The equation of state of the mass-imbalanced Hubbard model on the Lieb ladder

Spin-½ electrons move on an infinite one-dimensional lattice with sites A, B, C, D and E in each cell. Each cell's bonds, with the far end's cell offset in brackets, are of two types:
  α: A–C, B–D, C–A(1), D–B(1)
  β: A–E, B–E
Coordination numbers are 3 for A and B, and 2 for C, D and E.

  H = Σ_bonds [−t↑ T↑_ij − t↓ T↓_ij] + Σ_sites U d_i,

with T↑_ij = c†_i↑ c_j↑ + h.c., T↓_ij = c†_i↓ c_j↓ + h.c., n_i = n_i↑ + n_i↓ and d_i = n_i↑ n_i↓. Here t↑ = 1, t↓ = 0.5 and U = 2. Let e(n) be the ground-state energy per site at n electrons per site. What do bounds on it prove about the chemical potential, the charge gap at n = 3/5 and phase separation?

Bounds are rounded outwards (lower ones down, upper ones up), and the lines' intercepts down. Percentages come from the printed numbers.

Lower bounds come from Anderson's argument. In a symmetry-averaged state equivalent terms have equal means, so one cell of H − μ Σ n_i has the same mean as any cluster operator h with the same total coefficient for each type of term. That mean is at least the lowest level of h over all particle numbers. The equivalent sites are A ~ B and C ~ D. The coefficients are optimized on the sites C0 A1 C1 E1, and then on A0 B0 C0 D0 E0 A1 B1 E1, in 5 s a point. Sites are named by position, so B1 is site B of cell 1. Upper bounds are from matrix-product states of bond dimension up to 56. The gap between the two is given relative to the energy that the upper bound gains over uncorrelated sites, filled at random so as to minimize just the on-site terms.

At n = 3/5, with sites numbered from 1 as listed, the coefficients on four sites, at μ = 0.24, round to
  h = −2(T↓_12 + T↓_23)/2 − T↓_24 − 4(T↑_12 + T↑_23)/2 − 2 T↑_24 + 4 d_2 + 4(d_1 + d_3)/2 + 2 d_4 − 0.48 n_2 − 0.48(n_1 + n_3)/2 − 0.24 n_4.
With 0, 1, 2, … electrons the lowest levels are about 0.00, −3.83, −5.062, −5.057, −4.87, −3.42, −1.86, 1.39, 7.60. The proved minimum gives e ≥ [−5.0620 + 0.24 × 3]/5 ≥ −0.869.

The table's other lower bounds, including all those on 8 sites, come from separate certificates that are not shown. Unless stated otherwise, what follows uses the better lower bound in each row. Each certificate holds at every density, as a line of slope μ below e(n).
n | lower bound, 4 sites | lower bound, 8 sites | upper bound | uncorrelated sites | gap | the better bound's line
1/5 | −0.490 | −0.455 | −0.418 | 0 | 8.9% | −0.055 − 2n
2/5 | −0.773 | −0.752 | −0.647 | 0 | 16% | −0.488 − 0.661n
3/5 | −0.869 | −0.855 | −0.729 | 0 | 17% | −0.632 − 0.372n
4/5 | −0.814 | −0.855 | −0.714 | 0 | 14% | −1.146 + 0.414n
1 | −0.722 | −0.732 | −0.593 | 0 | 22% | −1.722 + n
6/5 | −0.414 | −0.455 | −0.314 | 0.400 | 14% | −2.318 + 1.586n
Exactly, e(0) = 0 and e(2) = 2.

Since e is convex, its slopes on either side of n lie between those of any chords to a lower and a higher density. The best chords give:
  n = 1/5: μ ≥ (−0.455 − 0)/0.2 ≥ −2.28 and μ ≤ (−0.647 + 0.455)/0.2 ≤ −0.96
  n = 2/5: μ ≥ (−0.752 + 0.418)/0.2 ≥ −1.67 and μ ≤ (−0.714 + 0.752)/0.4 ≤ 0.10
  n = 3/5: μ ≥ (−0.855 + 0.647)/0.2 ≥ −1.04 and μ ≤ (−0.593 + 0.855)/0.4 ≤ 0.66
  n = 4/5: μ ≥ (−0.814 + 0.647)/0.4 ≥ −0.42 and μ ≤ (−0.593 + 0.814)/0.2 ≤ 1.11
  n = 1: μ ≥ (−0.722 + 0.729)/0.4 ≥ 0.01 and μ ≤ (−0.314 + 0.722)/0.2 ≤ 2.04
  n = 6/5: μ ≥ (−0.414 + 0.593)/0.2 ≥ 0.89 and μ ≤ (2 + 0.414)/0.8 ≤ 3.02
The charge gap at n = 3/5, the jump of the slope, is at most 0.66 + 1.04 = 1.7. Chords cannot show that it is positive.

If two densities coexist, e is linear between them. That rules out these pairs, and any that enclose them:
  0 and 2/5: mixed with weights 1/2 and 1/2, they have energy at least −0.376, but e(1/5) ≤ −0.418;
  1/5 and 4/5: mixed with weights 2/3 and 1/3, they have energy at least −0.575, but e(2/5) ≤ −0.647;
  3/5 and 6/5: mixed with weights 1/3 and 2/3, they have energy at least −0.561, but e(1) ≤ −0.593;
  1 and 2: mixed with weights 4/5 and 1/5, they have energy at least −0.178, but e(6/5) ≤ −0.314.

At a given μ the density minimizes e − μn. A line a + sn and a trial value Φ of e − μn then require a + (s − μ)n ≤ Φ.
  At μ = −1.3 the state with n = 1/5 reaches −0.158, so n ≥ (−0.158 + 0.055)/(−2 + 1.3) ≥ 0.14 and n ≤ (−0.158 + 0.632)/(−0.372 + 1.3) ≤ 0.52.
  At μ = −0.6 the state with n = 2/5 reaches −0.407, so n ≥ (−0.407 + 0.055)/(−2 + 0.6) ≥ 0.25 and n ≤ (−0.407 + 1.146)/(0.414 + 0.6) ≤ 0.73.
  At μ = 0.2 the state with n = 4/5 reaches −0.874, so n ≥ (−0.874 + 0.488)/(−0.661 − 0.2) ≥ 0.44 and n ≤ (−0.874 + 2.318)/(1.586 − 0.2) ≤ 1.05.
  At μ = 0.9 the state with n = 1 reaches −1.493, so n ≥ (−1.493 + 1.146)/(0.414 − 0.9) ≥ 0.71 and n ≤ (−1.493 + 2.318)/(1.586 − 0.9) ≤ 1.21.